Ising model on the two-leg ladder: how to share the energy among clusters

The infinite two-leg ladder consists of the integer points (x, y) with y = 0 or 1, with metric R² = x² + y². Each site has a spin σ = ±1, and H = Σ J σᵢσⱼ, counting each pair once, with couplings labelled by symmetry class.

class | R² | example | pairs per site
1 | 1 | (0,0) to (1,0) | 1
1′ | 1 | (0,0) to (0,1) | 1/2
2 | 2 | (0,0) to (1,1) | 1
3 | 4 | (0,0) to (2,0) | 1

Bound the ground-state energy per site, E₀, for (J₁, J₁′, J₂, J₃) = (3, −1, 1, 2), (−6, 5, 2, 3) and (10, 5, 2, 3).

With spatial averages C = ⟨σᵢσⱼ⟩, the energy per site is E = J₁C₁ + (1/2)J₁′C₁′ + J₂C₂ + J₃C₃. If a cluster's energy ε averages to E over its symmetry images, then E₀ ≥ min ε. Equal shares divide each coefficient by the number of such terms in the cluster. Optimized shares, from a linear program, move weight between terms that are congruent under the lattice's symmetries. Consistent marginals also allow differences of congruent products that are not in H, which average to zero too. Every bound is checked exactly on all states. The clusters need not be nested, and a site's letter also stands for its value.

sites | cluster | terms in C₁, C₁′, C₂, C₃ | states up to symmetry
4 | a (−1,0), b (0,0), c (1,0), d (0,1) | 2, 1, 2, 1 | 12
6 | a (0,0), b (1,0), c (2,0), d (0,1), e (1,1), f (2,1) | 4, 3, 4, 2 | 24
8 | a (−1,0), b (0,0), c (1,0), d (2,0), e (−1,1), f (0,1), g (1,1), k (2,1) | 6, 4, 6, 4 | 76
10 | a (−1,0), b (0,0), c (1,0), d (2,0), e (3,0), f (−1,1), g (0,1), k (1,1), l (2,1), m (3,1) | 8, 5, 8, 6 | 288
12 | a (−2,0), b (−1,0), c (0,0), d (1,0), e (2,0), f (3,0), g (−2,1), k (−1,1), l (0,1), m (1,1), o (2,1), p (3,1) | 10, 6, 10, 8 | 1072

The 4-site cluster can be checked by hand. The table below lists its states up to symmetry and a flip of all spins, with their sums of the terms in C₁, C₁′, C₂, C₃, and their energies.
For (3, −1, 1, 2), equal shares for (C₁, C₁′, C₂, C₃) are (3/2, −1/2, 1/2, 2), which gives ε₁ ≥ −5/2.
For (−6, 5, 2, 3), equal shares are (−3, 5/2, 1, 3), which gives ε₂ ≥ −15/2.
For (10, 5, 2, 3), equal shares are (5, 5/2, 1, 3), which gives ε₃ ≥ −15/2.

abcd | sums of its terms | 2ε₁ | 2ε₂ | 2ε₃
++++ | 2, 1, 2, 1 | 11 | 3 | 35
+++− | 2, −1, −2, 1 | 9 | −15 | 17
++−+ | 0, 1, 0, −1 | −5 | −1 | −1
++−− | 0, −1, 0, −1 | −3 | −11 | −11
+−++ | −2, −1, 2, 1 | 1 | 17 | −15
+−+− | −2, 1, −2, 1 | −5 | 19 | −13

For (3, −1, 1, 2), take σ = −1 only where x ≡ 0 mod 2 (4-site cell). Its moments (C₁, C₁′, C₂, C₃) are (−1, 1, −1, 1), so E₀ ≤ −5/2. The table gives a lowest state of each cluster under equal shares, and its lower bounds. Gaps, in brackets, are relative to the ordering energy (a uniformly random configuration’s energy minus this one’s), 5/2. Consistent marginals gain nothing over optimized shares on these clusters. An entry “same” repeats the bound to its left.

sites | lowest state | equal | optimized
4 | ++−+ | −5/2 | same
6 | ++−++− | −5/2 | same
8 | +−−++−−+ | −23/6 (53%) | −5/2
10 | +−++−+−++− | −19/6 (27%) | −5/2
12 | +−−++−+−−++− | −33/10 (32%) | −5/2

So E₀ = −5/2. On 8 sites equal shares pick +−−++−−+, which, averaged over the cluster's symmetries, gives ⟨bc⟩ = 1 but ⟨ab⟩ = −1, although these are congruent.

For (−6, 5, 2, 3), take σ = −1 only where y ≡ 1 mod 2 (2-site cell). Its moments are (1, −1, −1, 1), so E₀ ≤ −15/2. Gaps, in brackets, are relative to the ordering energy, 15/2. Consistent marginals gain nothing over optimized shares on these clusters.

sites | lowest state | equal | optimized
4 | +++− | −15/2 | same
6 | +++−−− | −15/2 | same
8 | ++−−−−++ | −49/6 (8.9%) | −15/2
10 | +++++−−−−− | −15/2 | same
12 | ++++++−−−−−− | −15/2 | same

So E₀ = −15/2.

For (10, 5, 2, 3), take σ = −1 only where x + y ≡ 0 mod 2 (4-site cell). Its moments are (−1, −1, 1, 1), so E₀ ≤ −15/2. Gaps, in brackets, are relative to the ordering energy, 15/2. Consistent marginals gain nothing over optimized shares on these clusters.

sites | lowest state | equal | optimized
4 | +−++ | −15/2 | same
6 | +−+−+− | −15/2 | same
8 | +−−+−++− | −49/6 (8.9%) | −15/2
10 | +−++−−+−−+ | −15/2 | same
12 | +−+−+−−+−+−+ | −15/2 | same

So E₀ = −15/2. On 8 sites equal shares pick +−−+−++−, which gives ⟨bg⟩ = −1 but ⟨af⟩ = 1.

The linear programs for the two largest clusters took 0.1 s on 10 sites and 0.7 s on 12 sites.